Bound states of a waveguide junction with three leads

· · ↑ ·
· A B →
C D · ·
↓ · · ·

The lettered columns are 5, 3 and 5 wide, and the rows, from the top, 3 and 3 high. Each arrow continues its row or column to infinity. With hard walls, bound the eigenvalues λₙ of −∇² below the continuum.

Bounds are rounded outwards (lower ones down, upper ones up).

The leads are 3 and 5 wide, so the continuum's edge is π²/25 = 0.3947842. Cutting off the leads and separating these pieces, with Neumann conditions on all sides that aren't entirely wall, can only lower any level that lies below the edge:

piece | size | hard on | levels/π²
A | 3×3 | left, top | too high: (1/6)² + (1/6)² = 1/18
B | 5×3 | bottom | 0 + (1/6)² = 1/36; too high: (1/5)² + (1/6)² = 61/900
C | 5×3 | left, top | (1/10)² + (1/6)² = 17/450; too high: (3/10)² + (1/6)² = 53/450
D | 3×3 | right, bottom | too high: (1/6)² + (1/6)² = 1/18

With two values below 1/25, at most two levels lie there. Hard walls around AB give 73/576, too high to show binding.

Hersch's method gives each shared border its own number p, and adds p∫ψ² over that border to the energy on one side and −p∫ψ² on the other, which changes nothing in total. Each rectangle then separates into intervals with these Robin coefficients at their ends (∞ at walls, 0 at leads), and the lettered part's energy is at least the lowest rectangle's level. The table gives each interval's two coefficients and its ground state, with rounded constants and coordinates measured within the rectangle, and adds up the exact levels, each rounded down.

cell | x ends: ground state | y ends: ground state | level ≥
A | (∞, −0.46): sinh(0.370x) | (0.35, ∞): sin(0.682(3−y)) | −0.137 + 0.464 = 0.327
B | (0.46, 0): cos(0.224(5−x)) | (∞, 0): sin(πy/6) | 0.050 + 0.274 = 0.324
C | (∞, −0.11): sin(0.222x) | (0, ∞): cos(πy/6) | 0.049 + 0.274 = 0.323
D | (0.11, ∞): sin(0.586(3−x)) | (∞, −0.35): sinh(0.130y) | 0.342 − 0.017 = 0.325

The lowest is 0.323, which is below the edge and decides nothing.

Cut each lead off. A hard wall at the cut raises the levels. A Robin wall with the coefficient κ = √(t − ε), where t is that lead's threshold, can only lower any level that lies below the energy ε. With ε at the edge, finite elements (Lehmann–Goerisch from below, Ritz from above) bracket the count:

lead kept, in widths | Robin levels ≥ | hard levels ≤ | count | time
0 | 0.4799 | 0.9494 | 0 | 0.2 s
1/2 | 0.4386 | 0.6166 | 0 | 0.2 s
3/2 | 0.4098 | 0.4596 | 0 | 0.3 s

So no level lies below the edge.